Building the Kantorovich potential of four electrons on 13 sites of a diamond lattice

A finite lattice model has four electrons, at most one per site. With coordinates in units of 1/√3, the sites are A (3,0,0), B (5,2,0), C (4,1,1), D (2,3,1), E (3,2,2), F (1,4,2), G (2,1,3), H (4,3,3), J (2,5,3), K (5,2,4), L (2,3,5), M (1,4,6), P (0,3,7). The Coulomb pair energy 60/r is rounded to w = 60, 37, 31, 26, 24, 21, 20, 18, 18, 16, 16, 14, 13, 12 at squared distances r² = 1, 8/3, 11/3, 16/3, 19/3, 8, 9, 32/3, 35/3, 40/3, 43/3, 56/3, 67/3, 25. The mean occupations are ρ = A 0.5, B 0.2, C 0.4, D 0.4, E 0.4, F 0.4, G 0.5, H 0.1, J 0.1, K 0.1, L 0.2, M 0.2, P 0.5. A plan is a mixture of configurations (lists of occupied sites) with these means, and V is the least mean repulsion of any plan. No quantum state with these occupations has less.

The pair energies are
   B  C  D  E  F  G  H  J  K  L  M  P
A 37 60 31 37 21 31 24 18 21 18 14 13
B    60 31 37 21 24 31 20 26 18 14 12
C       37 60 24 37 37 21 31 21 16 14
D          60 60 37 37 37 24 26 20 16
E             37 60 60 31 37 31 21 18
F                31 31 60 21 31 26 20
G                   37 26 31 37 24 21
H                      37 60 37 24 18
J                         24 37 31 21
K                            31 21 18
L                               60 37
M                                  60

Given any potential u on the sites, call a configuration's repulsion minus its sum of u its net energy. If c is the lowest of the 715 net energies, averaging gives V ≥ c + Σ u_i ρ_i. Start from the Hartree potential Σ_{j≠i} w_ij ρ_j, rounded: u = A 102, B 110, C 132, D 130, E 151, F 111, G 118, H 134, J 116, K 104, L 116, M 105, P 72. The lowest is CDHM, with c = 171 − 132 − 130 − 134 − 105 = −330, so V ≥ −330 + 457.2 = 127.2.

If every lowest configuration has at most k electrons in a set S, but ρ(S) > k, raising u on S by δ gains δ(ρ(S) − k), until a fuller configuration ties. Each step scans many sets for an S with a large gain. It lists the configurations that are lowest, then one that ties with them soonest and its present net energy.
1. S = ACDEFGP has ρ = 3.1 but gets 2 from CDHM. CEFM has 3 there, at 184 − 132 − 151 − 111 − 105 = −315, so δ = 15. Now u = (117, 110, 147, 145, 166, 126, 133, 134, 116, 104, 116, 105, 87), c = −360, V ≥ 143.7.
2. S = ABGHJKLP has ρ = 2.2 but gets at most 1 from CDHM, CEFM. AEJP has 3 there, at 138 − 117 − 166 − 116 − 87 = −348, so δ = 12/2 = 6. Now u = (123, 116, 147, 145, 166, 126, 139, 140, 122, 110, 122, 105, 93), c = −366, V ≥ 150.9.
3. S = BFGKLP has ρ = 1.9 but gets at most 1 from AEJP, CDHM, CDHP. AEFL has 2 there, at 175 − 123 − 166 − 126 − 122 = −362, so δ = 4. Now u = (123, 120, 147, 145, 166, 130, 143, 140, 122, 114, 126, 105, 97), c = −370, V ≥ 154.5.
4. S = ABGK has ρ = 1.3 but gets at most 1 from AEFL, AEFP, AEJP, CDGP, CDHP, CFGP, CFHP. BDGP has 2 there, at 141 − 120 − 145 − 143 − 97 = −364, so δ = 6. Now u = (129, 126, 147, 145, 166, 130, 149, 140, 122, 120, 126, 105, 97), c = −376, V ≥ 156.3.
5. S = ABCHK has ρ = 1.3 but gets 1 from AEFL, AEFP, AEJP, BDGP, CDGP, CFGP. AFGH has 2 there, at 175 − 129 − 130 − 149 − 140 = −373, so δ = 3. Now u = (132, 129, 150, 145, 166, 130, 149, 143, 122, 123, 126, 105, 97), c = −379, V ≥ 157.2.
6. S = ABCKM has ρ = 1.4 but gets 1 from AEFL, AEFP, AEJP, AFGH, BDGP, CDGP, CFGP. AFGK has 2 there, at 156 − 132 − 130 − 149 − 123 = −378, so δ = 1. Now u = (133, 130, 151, 145, 166, 130, 149, 143, 122, 124, 126, 106, 97), c = −380, V ≥ 157.6.
7. S = ABC has ρ = 1.1 but gets 1 from AEFL, AEFP, AEJP, AFGH, AFGK, BDGM, BDGP, CDGM, CDGP, CFGP. ABGJ has 2 there, at 156 − 133 − 130 − 149 − 122 = −378, so δ = 2. Now u = (135, 132, 153, 145, 166, 130, 149, 143, 122, 124, 126, 106, 97), c = −382, V ≥ 157.8.
8. S = BCEHK has ρ = 1.2 but gets 1 from ABGJ, AEFL, AEFP, AEJP, AFGH, AFGK, BDGM, BDGP, CDGM, CDGP, CFGP. ABEL has 2 there, at 178 − 135 − 132 − 166 − 126 = −381, so δ = 1. Now u = (135, 133, 154, 145, 167, 130, 149, 144, 122, 125, 126, 106, 97), c = −383, V ≥ 158.
9. S = HKLMP has ρ = 1.1 but gets at most 1 from 15 configurations. ADHP has 2 there, at 139 − 135 − 145 − 144 − 97 = −382, so δ = 1. Now u = (135, 133, 154, 145, 167, 130, 149, 145, 122, 126, 127, 107, 98), c = −384, V ≥ 158.1.

The lowest configurations can now be mixed into ρ, and such a plan attains the bound:
probability | configuration | repulsion | sum of u
0.2 | CDGM | 37 + 37 + 16 + 37 + 20 + 24 = 171 | 555
0.1 | ABEL | 37 + 37 + 18 + 37 + 18 + 31 = 178 | 562
0.1 | ADHP | 31 + 24 + 13 + 37 + 16 + 18 = 139 | 523
0.1 | AEFL | 37 + 21 + 18 + 37 + 31 + 31 = 175 | 559
0.1 | AEFP | 37 + 21 + 13 + 37 + 18 + 20 = 146 | 530
0.1 | AEJP | 37 + 18 + 13 + 31 + 18 + 21 = 138 | 522
0.1 | BFGK | 21 + 24 + 26 + 31 + 21 + 31 = 154 | 538
0.1 | CDGP | 37 + 37 + 14 + 37 + 16 + 21 = 162 | 546
0.1 | CFGP | 24 + 37 + 14 + 31 + 20 + 21 = 147 | 531
Hence V = 0.2·171 + 0.1·178 + 0.1·139 + 0.1·175 + 0.1·146 + 0.1·138 + 0.1·154 + 0.1·162 + 0.1·147 = 158.1, which is 70.44 below the mean field, Σ_{i<j} w_ij ρ_i ρ_j = 228.54. Relative to that 70.44, the gap was 44% initially, 10% after step 2, 1.3% after step 5, 0.43% after step 7 and 0.14% after step 8.